A one-dimensional cluster A₂B₂ with contact forces

The real line holds two bosons A of mass 5 and two bosons B of mass 3. H = Σpᵢ²/2mᵢ + Σgᵢⱼδ(xᵢ − xⱼ) over six pairs (ħ = 1), where g(AA) = −2, g(AB) = −2 and g(BB) = 1. Is A₂B₂ stable, and where is the bottom E of its spectrum?

Decimal bounds, including those on the margin of stability, are rounded outwards (lower ones down, upper ones up). Percentages come from the printed bounds.

A pair of reduced mass μ has the cusp exp(−κ|x|), with κ = −μg: κ(AA) = 2 × 5/2 = 5, κ(AB) = 2 × 15/8 = 15/4 and κ(BB) = −1 × 3/2 = −3/2. So A₂ is bound at −½ × 5 × 2 = −5 and AB is bound at −½ × 15/4 × 2 = −15/4.

Hall–Post: the internal kinetic energy is the sum of the pairs' relative ones with weights (mᵢ + mⱼ)/16, and each weight divides that pair's energy. Dropping the BB repulsion leaves E ≥ −5/(5/8) − 4 × (15/4)/(1/2) = −38.

Barta: E is at least the least Hψ/ψ of any positive ψ. The product ψ of the six cusps cancels every δ, and decays in each gap at the rate a = Σκ of the pairs spanning it. With vᵢ = −∂ᵢ ln ψ/mᵢ, the four orderings up to reflection have
ordering | a | v | Hψ/ψ = −Σ½mv² | probability
AABB | 25/2, 15, 6 | −5/2, −1/2, 3, 2 | −125/8 − 5/8 − 27/2 − 6 = −143/4 | 440/1809
ABAB | 25/2, 11, 6 | −5/2, 1/2, 1, 2 | −125/8 − 3/8 − 5/2 − 6 = −49/2 | 200/603
ABBA | 25/2, 11, 25/2 | −5/2, 1/2, −1/2, 5/2 | −125/8 − 3/8 − 3/8 − 125/8 = −32 | 16/201
BAAB | 6, 11, 6 | −2, −1, 1, 2 | −6 − 5/2 − 5/2 − 6 = −17 | 625/1809
The least value, in AABB, proves E ≥ −143/4 = −35.7500. The probabilities go as 1/Πa, halved for ABBA and BAAB with no separate mirror image, and averaging gives E ≤ −15221/603 ≤ −25.2421.

The v need not be a gradient. Squaring ∂ᵢ + mᵢvᵢ proves E ≥ −max Σ½mv² whenever the separation speeds of two neighbours, before and after their exchange, add up to at least −2g: 4 for AA, 4 for AB and −2 for BB. The optimum rounds to this, with v reversed and negated in mirror images.
ordering | v | Σ½mv²
AABB | −2.24, −0.24, 2.56, 1.56 | 26.1688
ABAB | −2.44, −0.1, 1.1, 2.34 | 26.1374
ABBA | −2.26, 0.5, −0.5, 2.26 | 26.288
BAAB | −2.66, −1, 1, 2.66 | 26.2268
In AABB, for instance, AA has 2 × 2 = 4, AB has 2.8 + 1.2 = 4 with ABAB and BB has 2 × (−1) = −2. Hence E ≥ −26.288.

For an upper bound, let the rate in a gap depend freely on the two groups that it separates: a = 12 for A–AB₂, 6.8 for B–A₂B, 14.1 for A₂–B₂ and 11.8 for AB–AB.
ordering | probability | v | Σ½mv² | contacts Σga
AABB | 0.2787 | −2.4, −0.42, 73/30, 34/15 | 31.43 | −24 − 28.2 + 6.8 = −45.4
ABAB | 0.3330 | −2.4, 1/15, 1, 34/15 | 24.61 | −24 − 23.6 − 13.6 = −61.2
ABBA | 0.0944 | −2.4, 1/15, −1/15, 2.4 | 28.81 | −24 + 11.8 − 24 = −36.2
BAAB | 0.2939 | −34/15, −1, 1, 34/15 | 20.41 | −13.6 − 23.6 − 13.6 = −50.8
The unrounded entries give E ≤ −25.7057, and sums of 3, 8 and 24 such functions, with identical particles told apart and then symmetrized, give −25.8023, −25.8737 and −25.8915 (1.4 s).

Against E ≤ −25.8915, relative gaps are 47% for Hall–Post, 38% for Barta and 1.1% for the unrounded v, whose bound is −26.1850 (10 ms). Dropping the BB repulsion lowers that to −29.195. Uncertified, the optimum's multipliers (and the trial state) give probability 0.324 (0.336) to ABAB, 0.327 (0.298) to AABB and 0.248 (0.273) to BAAB, the trial state's three likeliest orderings, while ⟨δ⟩ is 6.88 (6.86) for AA, 5.14 (5.11) for AB and 2.52 (2.83) for BB.

The same bound on the fragments gives thresholds of at least −16.6377 for B + A₂B, −15/2 for AB + AB, at least −6.4133 for A + AB₂ and −5 for A₂ + B₂. So A₂B₂ is stable, by at least 9.2538, or about 36% of |E|.